Quantum Max Cut on a graph with 11 vertices and 18 edges

On 11 qubits, hᵢⱼ = (1 − SWAPᵢⱼ)/2 projects on a singlet. Bound the top eigenvalue λ of Σ hᵢⱼ over the 18 edges 1–2, 1–8, 2–3, 2–6, 3–4, 3–9, 4–5, 4–9, 4–10, 5–6, 5–11, 6–7, 6–11, 7–8, 7–11, 8–9, 9–10, 10–11.

Bounds are rounded outwards (lower ones down, upper ones up). Percentages come from the printed bounds, and the share of λ that the matching achieves is rounded down.

Any state's score bounds λ from below. A maximum cut, {1,2,4,7,9,11} | {3,5,6,8,10}, misses 1–2, 4–9, 5–6, 7–11, and scores 14/2 as a product state. Singlets on the matching 1–8, 3–9, 4–10, 5–11, 6–7 leave 1/4 on the other edges, and score 5 + 13/4 = 8.25.

From above, a star of d edges has Σh ≤ (d+1)/2, so the positive parts of 2⟨h⟩ − 1 form a fractional matching. Its dual, yᵢ + yⱼ ≥ 1 with y = 1/2 on every vertex, gives λ ≤ (18 + 5.5)/2 = 11.75.

Squares of Hermitian operators are nonnegative, and expand by h² = h and {hᵢⱼ, hᵢₖ} = (hᵢⱼ + hᵢₖ − hⱼₖ)/2. Images are under (2 8)(3 7)(4 11)(5 10)(6 9).
  (5 − 3(h₁,₂ + h₂,₆) − 2h₂,₃)² = 25 − 13.5(h₁,₂ + h₂,₆) − 10h₂,₃ − 3(h₁,₃ + h₃,₆) − 4.5h₁,₆, weight 6, 2 images
  (5 − 2h₂,₃ − 3(h₃,₄ + h₃,₉))² = 25 − 10h₂,₃ − 13.5(h₃,₄ + h₃,₉) − 3(h₂,₄ + h₂,₉) − 4.5h₄,₉, weight 2, 2 images
  (2 − (h₄,₅ + h₅,₆ + h₅,₁₁))² = 4 − 2(h₄,₅ + h₅,₆ + h₅,₁₁) − 0.5(h₄,₆ + h₄,₁₁ + h₆,₁₁), weight 40, 2 images
  (3 − 2(h₃,₄ + h₃,₉ + h₄,₉))² = 9 − 6(h₃,₄ + h₃,₉ + h₄,₉), weight 9, 2 images
The weighted sum is ≥ 0, with constant 2×6×25 + 2×2×25 + 2×40×4 + 2×9×9 = 882. Dropping non-edges, each coefficient of −h should reach 81:
  1–2, 1–8: 6×13.5 = 81
  2–3, 7–8: 6×10 + 2×10 = 80, short by 1 each
  2–6, 8–9: 6×13.5 = 81
  3–4, 7–11: 2×13.5 + 9×6 = 81
  3–9, 6–7: 2×13.5 + 9×6 = 81
  4–5, 10–11: 40×2 = 80, short by 1 each
  4–9, 6–11: 2×4.5 + 40×0.5 + 9×6 = 83
  4–10, 5–11: 40×2 = 80, short by 1 each
  5–6, 9–10: 40×2 = 80, short by 1 each
Since h ≤ 1, λ ≤ (882 + 8)/81 < 10.9877.

Diagonalization certifies 9.7421 ≤ λ ≤ 9.7422. Measured from the lower end, the stars are 21% off and these squares 13%. At level k of a hierarchy, a semidefinite program finds the best sum of squares of degree-k polynomials in Paulis or swaps:
  Pauli level 1 (30 moments): λ ≤ 13.6282, 40% off
  swap level 1 (540 moments, 0.1 s): λ ≤ 10.2511, 5.2% off
  Pauli level 2 (540 moments, 0.3 s): λ ≤ 9.9737, 2.4% off
  swap level 1 plus products of two edges (2373 moments, 8 s): λ ≤ 9.7476, 0.056% off

Uncertified ⟨h⟩ at swap level 1 (in brackets, the top eigenstate), for one edge of each symmetry class: 0.64 (0.49) on 1–2, 0.62 (0.71) on 2–3, 0.59 (0.62) on 2–6, 0.55 (0.39) on 3–4, 0.63 (0.59) on 3–9, 0.68 (0.73) on 4–5, 0.22 (0.32) on 4–9, 0.60 (0.64) on 4–10, 0.59 (0.39) on 5–6. The relaxation puts 17.764 on the 55 pairs within {1…11}, where a total spin ≥ 1/2 allows (11 − 1)(11 + 3)/8 = 17.5. That constraint alone gives 10.1827, closing 13% of the gap. Summed before rounding, the relaxation puts 3.123 on 1–2, 1–8, 2–3, 3–9, 8–9, whose top eigenvalue is ≈ 3.118. That constraint with its symmetry images gains almost nothing.

Total spin 11/2 scores 0. For each lower total spin S, the top eigenvalue, and its bound from swap level 1 with ⟨hS²⟩ = S(S+1)⟨h⟩ imposed:
  S = 9/2, irrep [10,1], dimension 11 − 1 = 10: 2.916; bound 3.081
  S = 7/2, irrep [9,2], dimension 55 − 11 = 44: 5.453; bound 5.841
  S = 5/2, irrep [8,3], dimension 165 − 55 = 110: 7.633; bound 7.941
  S = 3/2, irrep [7,4], dimension 330 − 165 = 165: 9.080; bound 9.389
  S = 1/2, irrep [6,5], dimension 462 − 330 = 132: 9.742; bound 10.179
Only S = 1/2 has a bound reaching λ.

By the printed squares alone, the matching achieves 8.25/10.9877 ≥ 75.0% of λ.